Lower bounds from smaller clusters, for t p π⁻ π⁻

Four point charges move in continuous three-dimensional space, with H = Σ pᵢ²/2mᵢ + Σᵢ<ⱼ qᵢqⱼ/rᵢⱼ and ħ = 1. Particles 1 to 4 are t, p, π⁻, π⁻, with charges +1, +1, −1, −1 and masses 26.58, 8.88, 1.321, 1.321 in muon masses, so that energies are in muonic hartree. Only Coulomb forces act, and nothing decays. E is the bottom of the spectrum, at zero total momentum, with identical particles symmetric in space. Labels such as 13 name groups of particles. Bound E by splitting H.

Bounds are rounded outwards (lower ones down, upper ones up). Gaps, and percentages of them, come from the printed numbers.

If H is split into pieces, E is at least the sum of their ground energies. An attraction −g/r with kinetic energy νk²/2, where the momentum k is conjugate to the separation, has the ground energy −g²/(2ν). An isolated pair has ν = 1/mᵢ + 1/mⱼ:
attracting pairs | g | ν | energy alone
13, 14 | 1 | 1/26.58 + 1/1.321 | −0.6292
23, 24 | 1 | 1/8.88 + 1/1.321 | −0.5750

Drop the repulsions (12, 34) and divide each particle's kinetic energy equally among its attractions. Rounded down, the pairs get ν₁₃ = ν₁₄ = 0.3973; ν₂₃ = ν₂₄ = 0.4348, so E ≥ −½[2 × 1/0.3973 + 2 × 1/0.4348] ≥ −4.8169. Tuning the shares was found to gain under 1%.

At zero total momentum p₁ can be eliminated, and any combination Σcₙpₙ with cⱼ − cᵢ = 1 (and c₁ = 0) is conjugate to the separation of i and j. A semidefinite program picks
k₁₃ = 0.232p₂ + p₃ + 0.115p₄, ν₁₃ = 0.514
k₁₄ = 0.232p₂ + 0.115p₃ + p₄, ν₁₄ = 0.514
k₂₃ = −0.297p₂ + 0.703p₃ − 0.107p₄, ν₂₃ = 0.537
k₂₄ = −0.297p₂ − 0.107p₃ + 0.703p₄, ν₂₄ = 0.537
To three decimals, Σνk² is 0.15p₂² + 0.792p₃² + 0.792p₄² + 0.076p₂·p₃ + 0.076p₂·p₄ + 0.075p₃·p₄, and twice the kinetic energy is 0.15p₂² + 0.795p₃² + 0.795p₄² + 0.075p₂·p₃ + 0.075p₂·p₄ + 0.075p₃·p₄. Unrounded, the latter minus the former is positive semidefinite. So E ≥ −½[2 × 1/0.514 + 2 × 1/0.537] ≥ −3.8078.

A triple can also keep part of a repulsion. Each takes a positive part of the kinetic form, which fixes its three ν (rounded here, with their shares of the isolated values; the rest of each is spent in triples that lack that pair). Its energy is at least inf (hφ)/φ for its Hamiltonian h and any φ > 0 (Barta). Here log φ is a polynomial of 255 terms in compactified distances, and Bernstein expansions verify the infimum. With optimized shares:
134: potential −0.46/r₁₃ − 0.46/r₁₄ + 0.5/r₃₄, with ν₁₃ = 0.2654 (33%), ν₁₄ = 0.2654 (33%), ν₃₄ = 0.2498 (16%). Its pair 13 alone would have −0.3986, and the triple is above −0.40350.
234: potential −0.44/r₂₃ − 0.44/r₂₄ + 0.5/r₃₄, with ν₂₃ = 0.2680 (31%), ν₂₄ = 0.2680 (31%), ν₃₄ = 0.0607 (4.0%). Its pair 23 alone would have −0.3612, and the triple is above −0.36478.
123 (and likewise 124): potential −0.54/r₁₃ − 0.56/r₂₃ + 0.5/r₁₂, with ν₁₃ = 0.4576 (58%), ν₂₃ = 0.4853 (56%), ν₁₂ = 0.0053 (3.5%). Its pair 23 alone would have −0.3231, and the triple is above −0.40684.
So E ≥ −0.40350 − 0.36478 − 2 × 0.40684 ≥ −1.5820.

Alternatively, keep all six forces. At each distance R of its nuclei, a hydrogen molecule's electrons lie above the clamped curve W(R), which includes 1/R and is bounded below separately. Let −ε(s) be the resulting lower bound on the nuclear motion sk²/2 + W, so that ε(0) = 1.1746. Let 3 and 4 play the molecule's electrons, with an inverse mass of at least a = 0.757, and keep only the relative motion of 1 and 2, whose inverse masses, rounded down, add up to ν = 0.15022. Scaling gives s = ν/a ≥ 0.19, and E ≥ −ε/a = −1.0633/0.757 ≥ −1.4047. Better, give a share θ of the whole potential to this molecule, with a = 0.7558, and the rest to a second, of opposite charges, in which 1 and 2 play the electrons, with inverse mass b = 0.03762. What is left lets the nuclei vibrate with s = (0.15022 − 2b)/a ≥ 0.099 and (1.514 − 2a)/b ≥ 0.063. So E ≥ −1.0897θ²/a − 1.1050(1 − θ)²/b, whose maximum, near θ = 0.953, is at least −1.3744.

From above, 200 correlated Gaussians give E ≤ −1.2992, in ball arithmetic. Relative to that energy:
pieces | E ≥ | gap | seconds
pairs, equal shares | −4.8169 | 271% | –
pairs, mixed momenta | −3.8078 | 193% | 0.02
triples | −1.5820 | 22% | 69
one hydrogen molecule | −1.4047 | 8.1% | –
two hydrogen molecules | −1.3744 | 5.8% | –
Thus −1.3744 ≤ E ≤ −1.2992, from the row for two hydrogen molecules. Triples close 89% of the gap that pairs leave.

The rest is uncertified. The triples' own trial energies add up to −1.5712, so up to about 3.8% of their gap comes from bounding them, and the rest from the splitting. With the repulsions dropped, the best triples would give about −3.63. In the Gaussian state the repulsion is 0.680 (12) and 0.608 (34), or 51% of the pairs' gap of 2.5086. Each triple's mean in that state exceeds its bound. The last column is the loss, relative to |E|, of the best splitting without that triple and its copies.
triple | mean | excess, over all copies | loss without it
134 | −0.30354 | 0.09996 | 17%
234 | −0.25788 | 0.10690 | 17%
123 (×2) | −0.36892 | 0.07584 | 86%

The relaxations' optimal ⟨1/r⟩, beside the Gaussian state's:
pairs | coupling | pairs' optimum | triples' optimum | Gaussians
12 | +1 | dropped | 0.61 | 0.680
13, 14 | −1 | 1.95 | 1.0 | 1.01
23, 24 | −1 | 1.86 | 1.0 | 0.936
34 | +1 | dropped | 0.32 | 0.608